Three proposed lower bounds for three attracting masses, 3, 7 and 7

In the 3D continuum (ħ = 1), three particles with masses 3, 7 and 7 have
H = p₁²/6 + p₂²/14 + p₃²/14 − 3/r₁₂ − 1/r₁₃ − 1/r₂₃.
E is the bottom of the spectrum at zero total momentum, with no exchange symmetry imposed.
Test these claims.
(a) Pair 12 has at least −9.45, and particle 3, with reduced mass 70/17, is bound best when the pair is one point, so E ≥ −9.45 − (70/17)·2²/2.
(b) Replace each −g/r by its tangent in r², −3g/(2d) + gr²/(2d³), with g/d³ = 0.9mᵢmⱼ. All six modes then have frequency √15.3, so E ≥ 3√15.3 − 1.5·(170.1^(1/3) + 18.9^(1/3) + 44.1^(1/3)).
(c) The local energy of exp(−6.3r₁₂ − 2.1r₁₃ − 7r₂₃/2) is −49/4 − 4.41·cos θ₁ − 3.15·cos θ₂ − 1.05·cos θ₃, with θᵢ the angle at i. A triangle's cosines sum to at most 3/2, at 60°, so E ≥ −49/4 − (4.41 + 3.15 + 1.05)/2.

Final and intermediate bounds are rounded outwards (lower ones down, upper ones up) unless marked otherwise, with their coefficients rounded in the safe direction. Gaps come from the printed bounds.

1. A trial state. Any state's mean energy bounds E from above. Put r₁₂ = x + y, r₁₃ = x + z, r₂₃ = y + z, with volume r₁₂r₁₃r₂₃ dx dy dz. For the weight exp(−αx − βy − γz), let Π = αβγ. In units of 1/Π³, the overlap (the integral of 1) is 2(α + β + γ)(αβ + αγ + βγ) − 4Π, and the integral of 1/r₁₂ is 2α²β² + (α + β + γ)Π. By parts, ψ = e^(−F) has ⟨p²⟩ = ⟨∇²F⟩/2. Take ψ = exp(−3r₁₂/2 − r₁₃/2 − r₂₃).
ψ² has (α, β, γ) = (4, 5, 3), Π = 60 and overlap 2·12·47 − 4·60 = 888. 1/r₁₂ gives 2·20² + 720 = 1520, 1/r₁₃ gives 2·12² + 720 = 1008 and 1/r₂₃ gives 2·15² + 720 = 1170.
Then p₁² gives (3/2)·1520 + (1/2)·1008 = 2784, p₂² gives (3/2)·1520 + 1170 = 3450 and p₃² gives (1/2)·1008 + 1170 = 1674. The kinetic energy is (1/6)·2784 + (1/14)·3450 + (1/14)·1674 = 830 and the net attraction is 3·1520 + 1008 + 1170 = 6738.
Multiplying the exponents by λ gives ⟨H⟩ ≤ 0.93469λ² − 7.5878λ. At λ ≈ 4.059, E ≤ −7.5878²/(4·0.93469) ≤ −15.39.

2. A bound that holds. Each of these momenta is conjugate to its pair's separation, and is squared using p₁ + p₂ + p₃ = 0:
k₁₂ = 2p₁/3 − p₂/3, k₁₂² = 2p₁²/3 + p₂²/3 − 2p₃²/9
k₁₃ = 0.4p₁ − 0.6p₃, k₁₃² = 0.4p₁² − 0.24p₂² + 0.6p₃²
k₂₃ = p₂/4 − 3p₃/4, k₂₃² = −3p₁²/16 + p₂²/4 + 3p₃²/4
The kinetic energy is at least 0.217k₁₂² + 0.0934k₁₃² + 0.0848k₂₃², term by term:
p₁²: (2/3)·0.217 + 0.4·0.0934 − (3/16)·0.0848 ≤ 1/6
p₂²: (1/3)·0.217 − 0.24·0.0934 + (1/4)·0.0848 ≤ 1/14
p₃²: −(2/9)·0.217 + 0.6·0.0934 + (3/4)·0.0848 ≤ 1/14
As ak² − g/r ≥ −g²/(4a), E ≥ −(9/0.217 + 1/0.0934 + 1/0.0848)/4 ≥ −16.00.

3. The claims.
(a) comes to −17.69 (rounded down), and is sound. In Jacobi coordinates the kinetic energy has no cross term, and at fixed r₁₂ the outer part can be shared as 1 : 1 between two atoms.
(b) comes to −5.88 (rounded down), and is false: the trial state lies at least 9.51 below it. −1/r is concave in r², so its tangents lie above it, and the number is an upper bound.
(c) comes to −16.55 (rounded up). That's true, as E ≥ −16.00, but the argument fails. With unequal weights the equilateral triangle isn't the worst: the cosine terms reach 4.41 + 3.15 − 1.05 = 6.51, not 4.305.

Result: −16.00 ≤ E ≤ −15.39. Relative to the trial state's total binding, 15.39, the gaps are 4.0% (shared kinetic energy) and 14.9% (claim (a)).